Sums of squares for a spin-½ chain with XXZ, ZXX, ZIZ and Z terms

Each site n ∈ ℤ has a spin ½, with Pauli matrices Xₙ, Yₙ, Zₙ, and

H = Σₙ [−XₙXₙ₊₁Zₙ₊₂ − ZₙXₙ₊₁Xₙ₊₂ − 2 ZₙZₙ₊₂ − 0.75 Zₙ].

Bound the ground-state energy per site, e, by writing H as a constant plus squares.

Bounds are rounded outwards (lower ones down, upper ones up). Gaps come from the printed numbers.

Term by term, e ≥ −4.75. Anticommuting terms do better, with a term shared among its translates where that helps: (−0.5X₁X₂Z₃ − 0.5X₂X₃Z₄ − 0.75Z₂)² = 1.0625 and (−(1/3)Z₁X₂X₃ − (1/3)Z₂X₃X₄ − 2Z₂Z₄ − (1/3)Z₃X₄X₅)² = 13/3, so e ≥ −√1.0625 − √(13/3) ≥ −3.113.

A square A†A has a nonnegative mean, and a Pauli string's lies in [−1, 1]. Write ≃ for equality once summed over translates.
A = 7 − 4Z₃ − 3Z₁Z₃ − 2Z₁X₂X₃ − 2Z₂X₃X₄ has A†A = 82 + 24Z₁ − 56Z₃ − 42Z₁Z₃ − 28Z₁X₂X₃ − 28Z₂X₃X₄ ≃ 82 − 32Z₁ − 42Z₁Z₃ − 56Z₁X₂X₃.
B = 12 − 11Z₁Z₃ − 3X₁X₂Z₃ − 3X₂X₃Z₄ − 3X₃X₄Z₅ has B†B = 292 − 264Z₁Z₃ − 72X₁X₂Z₃ − 72X₂X₃Z₄ − 72X₃X₄Z₅ ≃ 292 − 264Z₁Z₃ − 216X₁X₂Z₃.
The summand of H is then ≃ 0.0179 A†A + 0.00463 B†B − 2.81976 − 0.1772 Z₁ − 0.02588 Z₁Z₃ + 0.00008 X₁X₂Z₃ + 0.0024 Z₁X₂X₃, so e ≥ −2.81976 − 0.1772 − 0.02588 − 0.00008 − 0.0024 = −3.02532.

A better choice:
C = 8 − 5Z₂ − 3Z₂Z₄ − 2X₁X₂Z₃ − 2X₂X₃Z₄ has C†C = 106 − 80Z₂ + 30Z₄ − 48Z₂Z₄ − 32X₁X₂Z₃ − 32X₂X₃Z₄ ≃ 106 − 50Z₁ − 48Z₁Z₃ − 64X₁X₂Z₃.
D = 5 − 3iY₁X₂ − 4Z₂Z₄ − 4X₁X₂Z₃ − X₂X₃Z₄ has D†D = 67 − 24Z₁Z₃ − 40Z₂Z₄ − 40X₁X₂Z₃ − 10X₂X₃Z₄ − 24Y₁Y₂Z₄ ≃ 67 − 64Z₁Z₃ − 50X₁X₂Z₃ − 24Y₁Y₂Z₄.
E = 12 − 6Z₂Z₄ − 5Z₃Z₅ − 3Z₁X₂X₃ − 3Z₂X₃X₄ − 3Z₃X₄X₅ has E†E = 232 − 144Z₂Z₄ − 120Z₃Z₅ − 72Z₁X₂X₃ − 72Z₂X₃X₄ − 72Z₃X₄X₅ + 60Z₂Z₃Z₄Z₅ ≃ 232 − 264Z₁Z₃ − 216Z₁X₂X₃ + 60Z₁Z₂Z₃Z₄.
F = Y₁X₂ + 6iZ₂Z₄ − 6iZ₃Z₅ has F†F = 73 + 12Y₁Y₂Z₄ − 72Z₂Z₃Z₄Z₅ ≃ 73 + 12Y₁Y₂Z₄ − 72Z₁Z₂Z₃Z₄.
The summand of H is then ≃ 0.0148 C†C + 0.001 D†D + 0.00463 E†E + 0.0021 F†F − 2.86326 − 0.01 Z₁ − 0.00328 Z₁Z₃ − 0.0028 X₁X₂Z₃ + 0.00008 Z₁X₂X₃ − 0.0012 Y₁Y₂Z₄ − 0.1266 Z₁Z₂Z₃Z₄, so e ≥ −3.00722, after subtracting the sizes of the leftover strings.

Matrix-product states of bond dimension χ give e ≤ −2.9486 (χ = 2), −2.95104 (χ = 4) and −2.951083 (χ = 8 to 32). From its unrounded means, the best has ⟨C†C⟩ = 1.342, ⟨D†D⟩ = 2.8, ⟨E†E⟩ = 4.52 and ⟨F†F⟩ = 1.5. With their weights these contribute 0.0199 + 0.0028 + 0.0209 + 0.0032 = 0.0468 to its excess of about 0.0561 over −3.00722, and the leftover strings the rest. The best product state found has −2.750000, which puts the correlation energy at about 0.201083. Gaps to −2.951083 below are fractions of that.

A semidefinite program finds the best squares built from all strings, of limited length, in a window of sites, with leftover terms of H bounded by their size:

most factors | most sites spanned | window | strings | e ≥ | gap | time
1 | 1 | 4 | 13 | −4.75 | 895% | 0.01 s
1 | 1 | 12 | 37 | −4.75 | 895% | 0.03 s
2 | 2 | 4 | 40 | −2.998 | 23% | 0.03 s
2 | 2 | 10 | 112 | −2.962 | 5.4% | 0.2 s
2 | 3 | 6 | 100 | −2.9561 | 2.5% | 0.1 s
3 | 3 | 4 | 112 | −2.978 | 13% | 0.09 s
3 | 3 | 6 | 208 | −2.95171 | 0.31% | 0.7 s
2 | 3 | 10 | 184 | −2.9546 | 1.7% | 0.6 s
3 | 3 | 8 | 304 | −2.951160 | 0.038% | 3 s
3 | 4 | 6 | 397 | −2.95171 | 0.31% | 2 s

So −2.951160 ≤ e ≤ −2.951083. The lower bound comes from the row (3, 3, 8), by a separate certificate that is not printed.

uncertified mean | best row's optimum | trial state
XₙXₙ₊₁Zₙ₊₂ | 0.193 | 0.193
ZₙXₙ₊₁Xₙ₊₂ | 0.193 | 0.193
ZₙZₙ₊₂ | 0.923 | 0.923
Zₙ | 0.961 | 0.961
YₙYₙ₊₁Zₙ₊₃ | −0.187 | −0.188
ZₙZₙ₊₁Zₙ₊₂Zₙ₊₃ | 0.961 | 0.961